Density inequalities against level counting for Es

In atomic units and in the continuum, 99 electrons around a fixed charge 99 have H = Σ (pᵢ²/2 − 99/rᵢ) + Σ 1/rᵢⱼ, with 4851 pairs. Bound the lowest energy E.

Final and intermediate bounds are rounded outwards (lower ones down, upper ones up) unless marked ≈, with the constant K rounded down. Gaps come from the printed bounds.

1. No repulsion. The kinetic energy at density ρ is at least K∫ρ^(5/3) (Lieb–Thirring), with K = 2.23 (Frank, Hundertmark, Jex and Nam), and Kρ^(5/3) − Wρ ≥ −cW₊^(5/2) with c = 0.4(0.6/K)^(3/2). Here c ≤ 0.0559. Write 99/r = W + 99/0.44, so that W > 0 only for r < 0.44 and ∫W₊^(5/2) = (5π²/4)·99^(5/2)·√0.44 ≤ 798100. Then E ≥ −0.0559·798100 − 99·99/0.44 ≥ −66890.

2. Screening. By Lieb and Oxford, Σ 1/rᵢⱼ averages at least the Hartree energy D less 1.68∫ρ^(4/3). Since 1.68ρ^(4/3) ≤ 0.06ρ^(5/3) + 0.84²ρ/0.06, that costs 0.84²·99/0.06 ≤ 1165 and leaves K = 2.17, with c ≤ 0.0582. By convexity D ≥ ∫ρu/r − ½∫u′²dr for any u(r) with u(0) = 0.
Take u = 99 − 99(1 − x)² for x = r/0.4 below 1, and u = 99 beyond. Then (99 − u)/r = W, with W = 99(1 − x)²/r inside and W = 0 outside.
½∫u′²dr = (99²·4/3)/0.8 ≤ 16340 and ∫W₊^(5/2) = 4π·(512/693)·99^(5/2)·√0.4 ≤ 572700, so
E ≥ −0.0582·572700 − 16340 − 1165 ≥ −50840.
With u = 99 − 99/(1 + 4r)² the potential left over has rW = 99/(1 + 4r)².
½∫u′²dr = 2·99²·4/5 ≤ 15690 and ∫W₊^(5/2) = (35π²/32)·99^(5/2)/√4 ≤ 526400, so
E ≥ −0.0582·526400 − 15690 − 1165 ≥ −47500.

3. Counting levels instead. Without repulsion the electrons fill the shells −9801/(2n²) as 2, 8, 18, 32, 39, and E ≥ −(9801/2)·(2 + 8/4 + 18/9 + 32/16 + 39/25) ≥ −46850.

4. A trial state. For this bound, take the filling 1s² 2p⁶ 2s² 3d¹⁰ 3s² 3p⁶ 4f¹⁴ 4s² 4p⁶ 4d¹⁰ 5g¹⁸ 5s² 5p⁶ 5d¹⁰ 5f³, which needn't be the atom's own. Average over determinants and drop exchange. By Newton's theorem each pair repels by at most ⟨1/r⟩ of its later member, so each subshell sees a point charge Z* and can be hydrogenic. Within a nodeless one there is a further factor 1 − C(4n, 2n)/16ⁿ, at most 5/8 for 1s, 0.73 for 2p, 0.78 for 3d, 0.81 for 4f and 0.83 for 5g. Some combination of hydrogenic 4f and 5f is orthogonal to the 4f already chosen, and serves as 5f with energy at most −Z*²/50; likewise for 2s, 3s, 3p, 4s, 4p, 4d, 5s, 5p and 5d.
1s²: Z* = 99 − 5/16 = 98.6875, energy −2·98.6875²/2 ≤ −9739
2p⁶: Z* = 99 − 2 − 2.5·0.73 = 95.175, energy −6·95.175²/8 ≤ −6793
2s²: Z* = 99 − 8 − 0.5 = 90.5, energy −2·90.5²/8 ≤ −2047
3d¹⁰: Z* = 99 − 10 − 4.5·0.78 = 85.49, energy −10·85.49²/18 ≤ −4060
3s²: Z* = 99 − 20 − 0.5 = 78.5, energy −2·78.5²/18 ≤ −684
3p⁶: Z* = 99 − 22 − 2.5 = 74.5, energy −6·74.5²/18 ≤ −1850
4f¹⁴: Z* = 99 − 28 − 6.5·0.81 = 65.735, energy −14·65.735²/32 ≤ −1890
4s²: Z* = 99 − 42 − 0.5 = 56.5, energy −2·56.5²/32 ≤ −199
4p⁶: Z* = 99 − 44 − 2.5 = 52.5, energy −6·52.5²/32 ≤ −516
4d¹⁰: Z* = 99 − 50 − 4.5 = 44.5, energy −10·44.5²/32 ≤ −618
5g¹⁸: Z* = 99 − 60 − 8.5·0.83 = 31.945, energy −18·31.945²/50 ≤ −367
5s²: Z* = 99 − 78 − 0.5 = 20.5, energy −2·20.5²/50 ≤ −16
5p⁶: Z* = 99 − 80 − 2.5 = 16.5, energy −6·16.5²/50 ≤ −32
5d¹⁰: Z* = 99 − 86 − 4.5 = 8.5, energy −10·8.5²/50 ≤ −14
5f³: Z* = 99 − 96 − 1 = 2, energy −3·2²/50 = −0.24
The sum is −28825.24, and rounding up, E ≤ −28820.

Result: −46850 ≤ E ≤ −28820. Relative to the trial state's total binding, 28820, the gaps are 132% (Lieb–Thirring), 76.4% (quadratic screening), 64.8% (algebraic screening) and 62.6% (bare shells). A numerical mean field gives −30550 (uncertified), 16300 above the lower bound and 1730 below the upper. Steps 1 and 3 bound the same operator, and step 1 is 20040 lower. With its radius retuned it scales as 1/K, so the semiclassical K = 2.871 would give −66890·2.23/2.871 ≈ −52000. Screening wins back 19390, which is less than that loss of 20040.

Second case. Density inequalities against level counting for Fm⁺. 99 electrons around a fixed charge 100 have H = Σ (pᵢ²/2 − 100/rᵢ) + Σ 1/rᵢⱼ, with 4851 pairs.

1. No repulsion. Here c ≤ 0.0559. Write 100/r = W + 100/0.44, so that W > 0 only for r < 0.44 and ∫W₊^(5/2) = (5π²/4)·100^(5/2)·√0.44 ≤ 818400. Then E ≥ −0.0559·818400 − 99·100/0.44 ≥ −68250.

2. Screening. By Lieb and Oxford, Σ 1/rᵢⱼ averages at least the Hartree energy D less 1.68∫ρ^(4/3). Since 1.68ρ^(4/3) ≤ 0.05ρ^(5/3) + 0.84²ρ/0.05, that costs 0.84²·99/0.05 ≤ 1398 and leaves K = 2.18, with c ≤ 0.0578. By convexity D ≥ ∫ρu/r − ½∫u′²dr for any u(r) with u(0) = 0.
Take u = 100 − x − 100(1 − x)² for x = r/0.4 below 1, and u = 99 beyond. Then (100 − u)/r = W + 1/0.4, with W = 100(1 − x)²/r inside and W ≤ 0 outside.
½∫u′²dr = (100²·4/3 − 2·100 + 1²)/0.8 ≤ 16420 and ∫W₊^(5/2) = 4π·(512/693)·100^(5/2)·√0.4 ≤ 587200, so
E ≥ −0.0578·587200 − 16420 − 99·1/0.4 − 1398 ≥ −52010.
Take u = 100 − x − 100(1 − x)⁴ for x = r/0.7 below 1, and u = 99 beyond. Then (100 − u)/r = W + 1/0.7, with W = 100(1 − x)⁴/r inside and W ≤ 0 outside.
½∫u′²dr = (100²·16/7 − 2·100 + 1²)/1.4 ≤ 16190 and ∫W₊^(5/2) = 4π·(524288/969969)·100^(5/2)·√0.7 ≤ 568300, so
E ≥ −0.0578·568300 − 16190 − 99·1/0.7 − 1398 ≥ −50580.

3. Counting levels instead. Without repulsion the electrons fill the shells −5000/n² as 2, 8, 18, 32, 39, and E ≥ −5000·(2 + 8/4 + 18/9 + 32/16 + 39/25) = −47800.

4. A trial state.
1s²: Z* = 100 − 5/16 = 99.6875, energy −2·99.6875²/2 ≤ −9937
2p⁶: Z* = 100 − 2 − 2.5·0.73 = 96.175, energy −6·96.175²/8 ≤ −6937
2s²: Z* = 100 − 8 − 0.5 = 91.5, energy −2·91.5²/8 ≤ −2093
3d¹⁰: Z* = 100 − 10 − 4.5·0.78 = 86.49, energy −10·86.49²/18 ≤ −4155
3s²: Z* = 100 − 20 − 0.5 = 79.5, energy −2·79.5²/18 ≤ −702
3p⁶: Z* = 100 − 22 − 2.5 = 75.5, energy −6·75.5²/18 ≤ −1900
4f¹⁴: Z* = 100 − 28 − 6.5·0.81 = 66.735, energy −14·66.735²/32 ≤ −1948
4s²: Z* = 100 − 42 − 0.5 = 57.5, energy −2·57.5²/32 ≤ −206
4p⁶: Z* = 100 − 44 − 2.5 = 53.5, energy −6·53.5²/32 ≤ −536
4d¹⁰: Z* = 100 − 50 − 4.5 = 45.5, energy −10·45.5²/32 ≤ −646
5g¹⁸: Z* = 100 − 60 − 8.5·0.83 = 32.945, energy −18·32.945²/50 ≤ −390
5s²: Z* = 100 − 78 − 0.5 = 21.5, energy −2·21.5²/50 ≤ −18
5p⁶: Z* = 100 − 80 − 2.5 = 17.5, energy −6·17.5²/50 ≤ −36
5d¹⁰: Z* = 100 − 86 − 4.5 = 9.5, energy −10·9.5²/50 ≤ −18
5f³: Z* = 100 − 96 − 1 = 3, energy −3·3²/50 = −0.54
The sum is −29522.54, and rounding up, E ≤ −29520.

Result: −47800 ≤ E ≤ −29520. Relative to the trial state's total binding, 29520, the gaps are 131% (Lieb–Thirring), 76.2% (quadratic screening), 71.3% (quartic screening) and 61.9% (bare shells). A numerical mean field gives −31280 (uncertified). Steps 1 and 3 bound the same operator, and step 1 is 20450 lower. With its radius retuned it scales as 1/K, so the semiclassical K = 2.871 would give −68250·2.23/2.871 ≈ −53000. Screening wins back 17670, which is less than that loss of 20450.